Can H₆⁵⁺ as a piece of the face-centred cubic lattice hold together at any size?

Nuclei 1–6, each of charge 1, are fixed at (0,0,1), (0,1,0), (1,1,1), (1,2,2), (2,0,1) and (2,2,1), in units of a/√2. An electron in ℝ³, at distances r₁, …, r₆ from them, has H = −½Δ − 1/r₁ − … − 1/r₆ in atomic units. Does its ground energy E(a), plus the nuclear repulsion, ever fall below hydrogen's −0.5? If the charges are multiplied by t, below which t* does some size fall under the scaled atom's −0.5t²?

Bounds are rounded outwards (lower ones down, upper ones up), with coefficients of −1/a² rounded up and sizes after "up to" rounded down. The gap comes from the printed bounds.

The point group C₂ makes the sites within {1,6} and {2,4} equivalent. The repulsion is u/a with u = 7/1 + 2/1.41 + 5/1.73 + 1/2, which with exact distances is between 11.8 and 11.9. So H₆⁵⁺ can be bound only where B = a(−0.5 − E) exceeds u.

Large a. For any vector field F, ‖∇ψ + Fψ‖² ≥ 0 shows that E is above the least value of W = potential + ½div F − ½F². Take F radial, of size Z(1 − r²/(0.5a)²), within 0.5a of each nucleus Z, and zero elsewhere. There the other charges Z′, at distances xa, attract by at most Φ/a + Gr/a², with Φ = Σ Z′/x and G = Σ Z′/(x(x − 0.5)). So W ≥ −Z²/2 − Φ/a − Gr/a² + (Z²r²/2 − 2Zr)/(0.5a)². Minimizing over r leaves −Z²/2 − Φ/a − (2 + 0.25G/Z)²/(0.5a²). Outside, W is harmonic, and it jumps up on leaving a sphere, so it is no lower. With exact distances and Φ and G rounded up, E is above the least of these:
site 1: Φ = 2/1 + 1/1.41 + 1/1.73 + 1/2 ≈ 3.79 and G = 2/(1×0.5) + 1/(1.41×0.914) + 1/(1.73×1.23) + 1/(2×1.5) ≈ 5.58, giving −0.5 − 3.79/a − 23.1/a²;
site 2: Φ = 2/1 + 3/1.73 ≈ 3.74 and G = 2/(1×0.5) + 3/(1.73×1.23) ≈ 5.41, giving −0.5 − 3.74/a − 22.5/a²;
site 3: Φ = 5/1 ≈ 5 and G = 5/(1×0.5) ≈ 10, giving −0.5 − 5/a − 40.5/a²;
site 5: Φ = 1/1 + 2/1.41 + 2/1.73 ≈ 3.57 and G = 1/(1×0.5) + 2/(1.41×0.914) + 2/(1.73×1.23) ≈ 4.49, giving −0.5 − 3.57/a − 19.6/a².

Small a. E rises with a (Lieb–Simon) from the united atom's −18, so B ≤ u up to a = 11.8/17.5 ≥ 0.67. Birman–Schwinger floors carry that on. They keep 4 shells of Sturmians a site, and overstate the attraction by giving all later shells the next one's strength, 1/5:
E(0.67) ≥ −6.58 covers a ≤ 11.8/6.08, so up to 1.9.
E(1.9) ≥ −3.15 covers a ≤ 11.8/2.65, so up to 4.4.
E(4.4) ≥ −2.03 covers a ≤ 11.8/1.53, so up to 7.7.
From 7.7 on, the large-a formula gives B ≤ 10.3 ≤ 11.8. So no size of this H₆⁵⁺ is bound. With 1, 2 and 3 shells the steps only get to 2, 3.8 and 5.7. It takes 3 steps with 4 shells (0.1 s) and 3 steps with 6 shells (0.3 s).

Charges times t, at size a/t, have t² times the energy and t³ times the repulsion, so t* = sup B/u. (Below it the cluster beats one atom and bare nuclei, though it may still break up in other ways.) The floors below use 9 shells, or where starred Neumann bracketing with a sphere around each nucleus. Between rows E rises, and a²E lies above its chord, being a minimum of functions linear in a. That gives a ceiling on B throughout the stretch from the row before. The last column, from Gaussians, is uncertified.
a | E ≥ | B ≤ | B ≤, throughout | B ≈
0.5 | −7.876 | 3.69 | 3.94 | 3.69
1 | −5.004 | 4.51 | 4.51 | 4.50
1.5 | −3.721 | 4.84 | 4.84 | 4.83
2 | −2.990 | 4.98 | 4.98 | 4.97
2.5 | −2.519 | 5.05 | 5.05 | 5.03
3 | −2.192 | 5.08 | 5.08 | 5.05
4 | −1.774 | 5.10 | 5.13 | 5.04
5 | −1.529 | 5.15 | 5.16 | 5.02
6 | −1.375 | 5.25 | 5.25 | 5.01
8 | −1.212 | 5.70 | 5.70 | 5.00
10 | −1.147 | 6.47 | 6.47 | 5.00
12 | −1.128 | 7.54 | 7.54 | 5.00
15 | −0.9846* | 7.27 | 7.54 | 5.00
20 | −0.8404* | 6.81 | 7.29 | 5.00
Beyond 20, the large-a formula gives B ≤ 7.03. At a = 3 a Sturmian trial function has E ≤ −2.172, so B reaches 5.01. The ceiling 7.54 comes from 12 ≤ a ≤ 15, where B is really about 5.00, so most of the slack there is in the floors. So 5.01/11.9 ≤ t* ≤ 7.54/11.8, or t* is in [0.421, 0.639], a gap of 52% of the lower end.